Heat-bath dynamics of a lattice gas with excluded distances

Each site of an infinite chain is empty (0) or holds a particle (1). There may be no pair of particles at distance 3. A configuration's weight has a factor 1/3 for each particle and 2 for each pair of particles at distance 1. At rate 1 each site is redrawn given all the others. Bound the generator's gap Δ in equilibrium.

All bounds are rounded outwards (lower ones down, upper ones up). The percentage width comes from the printed bounds, as does the percentage after “at least”, which is rounded down.

Minus the generator is H = Σhᵢ, with projectors hᵢ = 1 − (conditional average over site i). In each context, with a dot for that site, the odds of 0:1 are
3:1 in 000·000 000·010 010·000 010·010
3:2 in 000·100 000·110 001·000 011·000
3:4 in 001·100
Elsewhere its value is forced.
The moves connect all fillings of 4 or more sites, so only constants are invariant.

Path coupling gives Δ ≥ κ if a one-site difference between two copies always heals faster, by κ, than it spreads. It spreads to a neighbour at the difference of that neighbour's two flip rates. The worst contexts, one for each net rate:
context | healing rate | spreading rates at offsets −3,−2,−1,1,2,3 | net
000010·000001 | 1 | 2/5, 0, 6/35, 0, 0, 0 | 3/7
000000·000000 | 1 | 1/4, 0, 3/20, 3/20, 0, 1/4 | 1/5
000000·010000 | 1 | 1/4, 0, 0, 6/35, 0, 2/5 | 5/28
000010·000100 | 1 | 2/5, 0, 6/35, 0, 0, 2/5 | 1/35
001010·010100 | 1 | 4/7, 0, 0, 0, 0, 4/7 | −1/7
So it fails.

H² is H plus anticommutators, and only nearby ones can be negative. They obey {hᵢ,hⱼ} ≥ −c(hᵢ + hⱼ), with c the largest canonical correlation below 1 between the two sites, given the rest. The leading cases at each distance, one for each nonzero value:
context | joint weights | c²
000··000 | [[9,3], [3,2]] | 9²/(12·5·12·5) = 9/400
000··100 | [[9,6], [3,4]] | 18²/(15·7·12·10) = 9/350
000·00·000 | [[3,1], [1,0]] | 1²/(4·1·4·1) = 1/16
000·00·100 | [[3,2], [1,0]] | 2²/(5·1·4·2) = 1/10
000·01·100 | [[3,4], [1,0]] | 4²/(7·1·4·4) = 1/7
000·11·000 | [[3,2], [2,0]] | 4²/(5·2·5·2) = 4/25
So c ≤ 0.161, 0 and 2/5 at distances 1, 2 and 3: H² ≥ (1 − 2Σc)H has coefficient −0.122 and fails.

The transfer matrix on 000, 001, 010, 011, 100, 101, 110, 111 is [[3,1,0,0,0,0,0,0], [0,0,3,2,0,0,0,0], [0,0,0,0,3,1,0,0], [0,0,0,0,0,0,3,2], [3,0,0,0,0,0,0,0], [0,0,3,0,0,0,0,0], [0,0,0,0,3,0,0,0], [0,0,0,0,0,0,3,0]]/3. From 81x⁸ − 81x⁷ − 27x⁶ + 27x⁵ − 27x⁴ − 18x³ − 12x² + 6x + 4 = 0 its top eigenvalue is 1.304, with left vector (1, 0.2557, 0.2440, 0.1308, 0.3035, 0.06240, 0.1516, 0.06688) and right (1, 0.9106, 0.7321, 0.6824, 0.7671, 0.5616, 0.5885, 0.4515). Unrounded, these give P(0000) = 0.406, P(0001) = 0.123, P(0010) = 0.0761, P(0011) = 0.0473, P(0100) = 0.0761, P(0101) = 0.0186, P(0110) = 0.0313, P(0111) = 0.0160, P(1000) = 0.123, P(1010) = 0.0186, P(1100) = 0.0473, P(1110) = 0.0160, which add up to 1 before rounding.

Upper bounds. A test function Σₓe^(ikx)uₓ gives Δ ≤ f/S, its Dirichlet form over its variance, per site. Below, [w] is 1 where the string w occurs and 0 elsewhere. For u = [0] at k = π/3, f sums probability × rate × |change|² over one direction of each move that contributes: 0(1→0)0 0.09463 × 3/4 × 1; 0(1→0)1 0.04726 × 3/5 × 1; 1(1→0)0 0.04726 × 3/5 × 1; 1(1→0)1 0.01599 × 3/7 × 1. S is the Fourier sum of the covariances at all distances, and both come from unrounded values. The best few distinct bounds from each length of string, with k the best multiple of π/2 or π/3 for each u:
u | mean | covariance at distance 0, 1, … | k | S | f | Δ ≤
[0] | 0.795 | 0.163, 0.0212, −0.00753 | π/3 | 0.32338 | 0.13454 | 0.417
[00] | 0.653 | 0.227, 0.103, −0.0201 | π/3 | 0.549 | 0.270 | 0.492
[01] | 0.142 | 0.122, −0.0201, −0.00157 | π/3 | 0.1599 | 0.1062 | 0.665
[000] | 0.530 | 0.249, 0.126, 0.0312 | π/3 | 0.486 | 0.310 | 0.638
[001] | 0.123 | 0.108, −0.0152, −0.0152 | π/3 | 0.15898 | 0.11052 | 0.696
[0001] | 0.123 | 0.108, −0.0152, −0.0152, −0.0152 | π/3 | 0.15898 | 0.11052 | 0.696
Optimizing u on 4, 5, 6, 7, 9 sites (4, 6, 9, 18, 50 parameters, 0.1 s) gives Δ ≤ 0.413, 0.413, 0.412, 0.4060, 0.4059 at k = 5π/16.

Lower bounds. Let εₘ be the least nonzero level of m consecutive terms with the worst fixed boundary. Terms more than 3 apart commute, so their products are ≥ 0, and ‖h‖ ≤ 1. Squaring the block and adding its translates, as Knabe did, then gives Δ ≥ (mεₘ − 3²)/(m − 3), which no length below makes positive. A semidefinite program also finds a γ for which H² − γH splits into positive m-term pieces and positive distant products, so Δ ≥ γ.
m | largest matrix | εₘ ≥ | that boundary | unknowns in the program | γ | seconds
4 | 12 | 3/5 | 001…100 | 109 | 0.265 | 0.2
5 | 18 | 0.5219 | 001…100 | 341 | 0.279 | 0.4
6 | 27 | 0.5382 | 000…100 | 974 | 0.283 | 0.8
7 | 45 | 0.5325 | 000…100 | 2660 | 0.390 | 5
8 | 75 | 0.4990 | 000…100 | 7198 | 0.3964 | 66
9 | 125 | 0.4892 | 000…000 | – | not run | 0.1

So 0.3964 ≤ Δ ≤ 0.4059, a width of 2.3% of the upper bound. The level ε₉ exceeds Δ by at least 20%.